Is there a gap in a chain of 4 species with biased exchange?

Each site of an infinite chain has the states |0⟩, |1⟩, |2⟩, |3⟩, and H = Σhᵢ, where hᵢ acts on 2 consecutive sites as P₁ + P₂ + P₃ + P₄, with orthogonal projectors on
P₁: 2|03⟩ − 3|30⟩
P₂: |12⟩ − 3|21⟩
P₃: |13⟩ − 4|31⟩
P₄: |23⟩ − 2|32⟩
Bound Δ, the infimum of the positive spectrum over all finite defects and domain walls between zero-energy states.

All bounds are rounded outwards (lower ones down, upper ones up). The percentage after “at least” comes from the printed bounds, and is rounded down.

The moves conserve the counts N(1), N(2) and N(3). Up to period 3, the repeating patterns on which no term acts are 0, 1, 2, 3, 01, 02, 001, 002, 011 and 022.

Upper bounds. H maps a finite defect in such patterns only to other shapes and positions of it, and any positive level among these is at least Δ (z is the Bloch phase per step, tried at ±1). A search of hundreds of defects for low levels gave these examples:
- …111 3 111… only hops, in steps of 1. On it 17H = 17 − 4z − 4z⁻¹. At z = 1 this is 9/17.
- …111 2 111… only hops, in steps of 1. On it 10H = 10 − 3z − 3z⁻¹. At z = 1 this is 2/5.
- …000 3 000… only hops, in steps of 1. On it 13H = 13 − 6z − 6z⁻¹. At z = 1 this is 1/13.

On 3 sites, h₁+h₂ splits the strings on which it acts into connected classes. Those with the lowest nonzero levels are:
003 030 300 (and 1 more with this spectrum): [[4,−6,0], [−6,13,−6], [0,−6,9]]/13, eigenvalues 0, 7/13, 19/13
013 031 301: [[13,−52,0], [−52,276,−102], [0,−102,153]]/221, characteristic polynomial x(221x² − 442x + 157), eigenvalues 0, 0.462, 1.54
023 032 302: [[13,−26,0], [−26,72,−30], [0,−30,45]]/65, characteristic polynomial x(65x² − 130x + 49), eigenvalues 0, (65 − 4√65)/65, (65 + 4√65)/65
112 121 211 (and 1 more with this spectrum): [[1,−3,0], [−3,10,−3], [0,−3,9]]/10, eigenvalues 0, 7/10, 13/10
123 132 213 231 312 321: [[51,−68,−51,0,0,0], [−68,146,0,0,−40,0], [−51,0,163,−40,0,0], [0,0,−40,194,0,−68], [0,−40,0,0,177,−51], [0,0,0,−68,−51,289]]/170, characteristic polynomial x(x − 2)(425x² − 850x + 399)², eigenvalues 0, (85 − √442)/85 (×2), (85 + √442)/85 (×2), 2
203 230 320: [[20,−30,0], [−30,58,−26], [0,−26,52]]/65, characteristic polynomial x(65x² − 130x + 56), eigenvalues 0, (65 − 3√65)/65, (65 + 3√65)/65
223 232 322 (and 1 more with this spectrum): [[1,−2,0], [−2,5,−2], [0,−2,4]]/5, eigenvalues 0, 3/5, 7/5

Lower bounds. Let εₘ be the least nonzero level of m consecutive terms with open ends. Terms more than 1 apart commute, so their products are ≥ 0, and ‖h‖ ≤ 1. Squaring the block and adding its translates, as Knabe did, then gives Δ ≥ (mεₘ − 1)/(m − 1), which no length below makes positive. Gosset and Mozgunov's weights j(m + 1 − j) on the terms give (28/27)(ε₆ − 3/28) at m = 6. A semidefinite program also finds a γ for which H² − γH splits into positive m-term pieces and positive distant products, so Δ ≥ γ.
m | largest matrix | εₘ ≥ | in the class of | Gosset–Mozgunov | unknowns in the program | γ | seconds
2 | 6 | 0.4618 | 013 | none | 4 | 0.0769230 | 0.05
3 | 12 | 0.2910 | 0013 | none | – | not run | 0.04
4 | 30 | 0.2155 | 00013 | 0.0184 | – | not run | 0.1
5 | 90 | 0.1749 | 000013 | 0.0350 | – | not run | 0.4
6 | 210 | 0.1502 | 0000013 | 0.0446 | – | not run | 1

A short certificate, checked exactly, is M = {h₁,h₂} + ΣᵢΣ_P aᵢ(P) Pᵢ ≥ 0, where h = ΣP:
projector | a₁, a₂ | 1 − Σa
P₁ | 6/13, 6/13 | 1/13
P₂ | 1/2, 11/26 | 1/13
P₃ | 1/4, 35/52 | 1/13
P₄ | 1/3, 23/39 | 1/13
The anticommutators have total weight 1 at distance 1, as in H², and farther terms commute and have products ≥ 0. So the translates of M add up to at most H² − (1/13)H, and Δ ≥ 1/13. On each class of connected states on which a term acts, M is
003 030 300 (and 1 more with this spectrum): [[24,−60,36], [−60,150,−90], [36,−90,54]]/169, eigenvalues 0 (×2), 228/169
012 021: [[11,−33], [−33,99]]/260, eigenvalues 0, 11/26
013 031 301: eigenvalues 0, 0.00877, 1.71
023 032 302: [[299,−910,468], [−910,2804,−1476], [468,−1476,810]]/2535, eigenvalues 0, 0.0128, 1.53
103 130 310: eigenvalues 0, 0.104, 0.689
112 121 211 (and 1 more with this spectrum): [[55,−204,117], [−204,794,−546], [117,−546,585]]/1300, characteristic polynomial x(65000x² − 71700x + 7189), eigenvalues 0, 0.112, 0.992
113 131 311 (and 1 more with this spectrum): [[595,−2588,832], [−2588,11405,−4212], [832,−4212,3536]]/15028, eigenvalues 0, 0.116, 0.918
120 210: [[1,−3], [−3,9]]/20, eigenvalues 0, 1/2
123 132 213 231 312 321: eigenvalues 0, 0.100, 0.225, 0.883, 0.998, …
203 230 320: [[360,−774,468], [−774,1681,−1040], [468,−1040,676]]/2535, characteristic polynomial x(12675x² − 13585x + 168), eigenvalues 0, 0.0125, 1.06
223 232 322 (and 1 more with this spectrum): [[115,−308,156], [−308,837,−442], [156,−442,260]]/975, characteristic polynomial x(24375x² − 30300x + 749), eigenvalues 0, 0.0252, 1.22

The certificate meets the last defect's level, so Δ = 1/13 exactly. The level ε₆ exceeds Δ by at least 95%.